Bounds on the lowest ²A₁ and ⁴B₂ levels of He₃H⁴⁺ (triangle with a tail, R = 1.25 bohr)

Three electrons move in the continuum around fixed nuclei: He(1), He(2) and He(3) form an equilateral triangle of side R, and H is a distance R beyond He(3), on the line from the triangle's centre, where R = 1.25. In atomic units Ĥ = h₁ + h₂ + h₃ + 1/r₁₂ + 1/r₁₃ + 1/r₂₃, with h = −∇²/2 − 2/r_He(1) − 2/r_He(2) − 2/r_He(3) − 1/r_H. Energies omit the nuclear repulsion, 2/1.25 + 3·4/1.25 + 2·2/2.415 ≈ 12.856. The point group is C2v, with He(1) at (0, 0.63, −0.64), He(2) at (0, −0.63, −0.64), He(3) at (0, 0, 0.44) and H at (0, 0, 1.69). In each of the sectors ²A₁ (totally symmetric) and ⁴B₂ (transforming like y), the levels are E₀ ≤ E₁ ≤ …, with each multiplet counted once. Enclose E₀.

Bounds are rounded outwards (lower ones and ρ down, upper ones up). Percentage gaps come from the printed numbers.

The simplest bound unites the centres. With the hydrogen-like g_A = −∇²/2 − 7/r_A, h = (2/7)g_He(1) + (2/7)g_He(2) + (2/7)g_He(3) + (1/7)g_H, so dropping the repulsion and filling each g's shells gives at least −55.125 for doublets (1s² 2s) and −36.75 for quartets (1s 2s 2p). The states of h below −1.13 are counted by the eigenvalues above 1 of its Birman–Schwinger kernel. Expanding that in 2024 Sturmians, with a bound on the rest, shows that eigenvalue number 30 is at most 0.975, so there are only 29: 12×a₁ + 7×b₂ + 7×b₁ + 3×a₂. Gaussian orbitals |i⟩ approximate those, and 4×a₁ + b₂ + b₁ + a₂ more allow for correlation. Bounds on their residuals prove h ≥ Σ eᵢ|i⟩⟨i| − 1.13(1 − P), where P projects on all 36. These are the main ones used below, with their radius about the centre of charge, their mean inverse distance from each kind of centre (which shows where they sit) and their e:

orbital | √⟨r²⟩ | ⟨1/r_He(1)⟩ | ⟨1/r_He(3)⟩ | ⟨1/r_H⟩ | e
1a₁ | 0.858 | 1.27 | 1.50 | 0.56 | −6.511
2a₁ | 1.07 | 1.08 | 1.63 | 0.71 | −4.978
1b₂ | 1.16 | 1.51 | 0.81 | 0.43 | −4.727
1b₁ | 1.37 | 0.78 | 0.85 | 0.50 | −3.494
3a₁ | 1.8 | 0.57 | 0.89 | 1.14 | −3.174
2b₂ | 1.7 | 0.70 | 0.80 | 0.62 | −2.761
4a₁ | 1.8 | 0.67 | 0.67 | 0.56 | −2.662
1a₂ | 2.0 | 0.61 | 0.57 | 0.41 | −2.264

Without repulsion a configuration has its bare energy, the sum of its e. Bazley's projection restores part of the repulsion: by Cauchy–Schwarz, 1/r₁₂ is at least the operator that is (Q r₁₂ Q)⁻¹ on a set Q of orbital pairs and 0 elsewhere. One use of it is to split Ĥ into pairs, as half the sum of hᵢ + hⱼ + 2/rᵢⱼ. Each term is then above −10.064 (³A₁) as a triplet and −11.022 (¹A₁) as a singlet. That gives (3/4)(−10.064 − 11.022) ≥ −15.815 for doublets, which have on average 3/2 pairs of each kind, and (3/2)(−10.064) ≥ −15.096 for quartets, whose three pairs are all triplets. With the three projected repulsions kept together, a state with an electron outside P is only known to lie above the other two electrons' bound plus that electron's −1.13. That is a ceiling on the bounds, at −11.977 − 1.13 = −13.107 for doublets and −10.762 − 1.13 = −11.892 for quartets. With all pairs in Q, the sectors with the lowest bounds are:

sector | lowest configuration | bare | configurations | E₀ ≥
²A₁ | (1a₁)² 2a₁ | −6.511 − 6.511 − 4.978 = −18.000 | 4176 | −15.345
²B₂ | (1a₁)² 1b₂ | −6.511 − 6.511 − 4.727 = −17.749 | 3880 | −15.117
²B₁ | (1a₁)² 1b₁ | −6.511 − 6.511 − 3.494 = −16.516 | 3880 | −14.092
²A₂ | (1a₁)² 1a₂ | −6.511 − 6.511 − 2.264 = −15.286 | 3604 | −13.225
⁴B₂ | 1a₁ 2a₁ 1b₂ | −6.511 − 4.978 − 4.727 = −16.216 | 1800 | −14.086
⁴B₁ | 1a₁ 2a₁ 1b₁ | −6.511 − 4.978 − 3.494 = −14.983 | 1800 | −12.943
⁴A₁ | 1a₁ 2a₁ 3a₁ | −6.511 − 4.978 − 3.174 = −14.663 | 1808 | −12.820
⁴A₂ | 1a₁ 1b₂ 1b₁ | −6.511 − 4.727 − 3.494 = −14.732 | 1732 | −12.694

The next bare energies in ²A₁ are 1a₁ (2a₁)² at −16.467, (1a₁)² 3a₁ at −16.196 and 1a₁ (1b₂)² at −15.965. The next bare energies in ⁴B₂ are 1a₁ 1b₂ 3a₁ at −14.412, 1a₁ 2a₁ 2b₂ at −14.250 and 1a₁ 1b₂ 4a₁ at −13.900. With Q limited to pairs of the lowest orbitals (27 s in all), the ceiling and the first two levels' bounds are:

orbitals | ²A₁ ceiling | E₀ ≥ | E₁ ≥ | ⁴B₂ ceiling | E₀ ≥ | E₁ ≥
2 | −13.210 | −15.967 | −15.559 | −12.369 | −15.548 | −14.414
3 | −13.188 | −15.532 | −15.233 | −11.950 | −14.220 | −13.732
4 | −13.183 | −15.527 | −15.228 | −11.950 | −14.220 | −13.732
6 | −13.162 | −15.478 | −14.695 | −11.929 | −14.188 | −13.208
9 | −13.152 | −15.446 | −14.300 | −11.921 | −14.165 | −12.916
13 | −13.146 | −15.433 | −14.118 | −11.918 | −14.145 | −12.695
29 | −13.136 | −15.408 | −14.088 | −11.910 | −14.125 | −12.668
32 | −13.118 | −15.375 | −14.052 | −11.898 | −14.100 | −12.644
36 | −13.107 | −15.345 | −14.021 | −11.892 | −14.086 | −12.633

For a normalized ψ of K symmetrized correlated Gaussians, λ = ⟨Ĥ⟩ is an upper bound and r = (Ĥ − λ)ψ is the residual. If λ < ρ ≤ E₁, then (Ĥ − E₀)(Ĥ − ρ) ≥ 0, which gives Temple's E₀ ≥ λ − ‖r‖²/(ρ − λ). Even with half its kinetic energy, h is certified to stay above −8.7. So with T the electrons' kinetic energy and any s > 0, Ĥ + c ≥ (T + s)/2 for c = 26.1 + s/2. Dividing the product by Ĥ + c discounts the residual's short wavelengths, and gives the weighted bound E₀ ≥ λ − μ(ρ + c)/(ρ − λ) for a certified μ ≥ 2⟨r|(T + s)⁻¹|r⟩. Both norms are rounded up far enough to cover the rounding of λ.

²A₁ has ρ = −14.021, s = 5 and c = 28.6:

K | λ | ‖r‖² | μ | Temple's bound | weighted bound | seconds
4 | −14.917 | 15.3 | 0.422 | −32.0 | −21.784 | 0.2
8 | −15.047 | 11.8 | 0.242 | −26.6 | −18.486 | 0.5
16 | −15.141 | 8.47 | 0.123 | −22.71 | −16.743 | 1.3
32 | −15.192 | 5.56 | 0.0417 | −19.95 | −15.712 | 4.6
64 | −15.209 | 3.52 | 0.0135 | −18.18 | −15.375 | 16
128 | −15.2141 | 1.73 | 0.00347 | −16.67 | −15.2566 | 62
256 | −15.2153 | 0.962 | 0.000920 | −16.021 | −15.2266 | 240

In the last row ρ − λ = 1.1943, so the weighted bound subtracts 0.000920·14.579/1.1943 ≤ 0.0113.

⁴B₂ has ρ = −12.633, s = 5 and c = 28.6:

K | λ | ‖r‖² | μ | Temple's bound | weighted bound | seconds
4 | −13.819 | 13.0 | 0.245 | −24.8 | −17.118 | 0.2
8 | −13.926 | 10.6 | 0.130 | −22.13 | −15.532 | 0.6
16 | −13.982 | 6.57 | 0.0539 | −18.86 | −14.620 | 1.5
32 | −14.004 | 4.69 | 0.0190 | −17.43 | −14.226 | 4.6
64 | −14.0110 | 2.63 | 0.00541 | −15.92 | −14.0737 | 17
128 | −14.0130 | 1.30 | 0.00145 | −14.956 | −14.0298 | 63
256 | −14.01360 | 0.681 | 0.000325 | −14.507 | −14.01736 | 260

In the last row ρ − λ = 1.38060, so the weighted bound subtracts 0.000325·15.967/1.38060 ≤ 0.00376.

Here are the lower bounds together. In brackets is each one's gap to the best upper bound, relative to the ionization energy (the ion's ground energy, from a separate trial function, less this level's upper bound: −11.909 + 15.215 = 3.306 for ²A₁) and the mean electron repulsion (2.088 for ⁴B₂).

method | ²A₁ | ⁴B₂
united centres | −55.125 (1207%) | −36.75 (1089%)
bare | −18.000 (84%) | −16.216 (105%)
pairs | −15.815 (18%) | −15.096 (52%)
Bazley, 36 orbitals | −15.345 (3.9%) | −14.086 (3.5%)
Temple | −16.021 (24%) | −14.507 (24%)
weighted | −15.2266 (0.34%) | −14.01736 (0.18%)
E₀ ∈ | [−15.2266, −15.2153] | [−14.01736, −14.01360]

⁴B₂ − ²A₁ is in [1.19794, 1.21300], and the first row whose bound on ⁴B₂ proves that order is "pairs". Adding at least 12.856 for the centres puts ²A₁ above −2.371, at least 3.629 above separated ground-state He⁺ + He⁺ + He⁺ + H⁺ (−2 − 2 − 2 = −6). Adding at least 12.856 for the centres puts ⁴B₂ above −1.162, at least 4.838 above separated ground-state He⁺ + He⁺ + He⁺ + H⁺. The lowest doublet is ²A₁, as the same methods give ²B₂ ≥ −15.117, ²B₁ ≥ −14.092 and ²A₂ ≥ −13.225. The lowest quartet is ⁴B₂, as the same methods give ⁴B₁ ≥ −12.943, ⁴A₁ ≥ −12.820 and ⁴A₂ ≥ −12.694. The last trial functions have these means, which are not bounds (Σ runs over the electrons or their pairs, and equivalent centres are averaged):

state | kinetic energy | r₁₂ | Σ1/rᵢⱼ | Σ1/r_He(1) | Σ1/r_He(3) | Σ1/r_H
²A₁ | 6.484 | 1.46 | 2.553 | 3.514 | 4.155 | 1.887
⁴B₂ | 7.949 | 1.63 | 2.088 | 3.706 | 3.731 | 1.765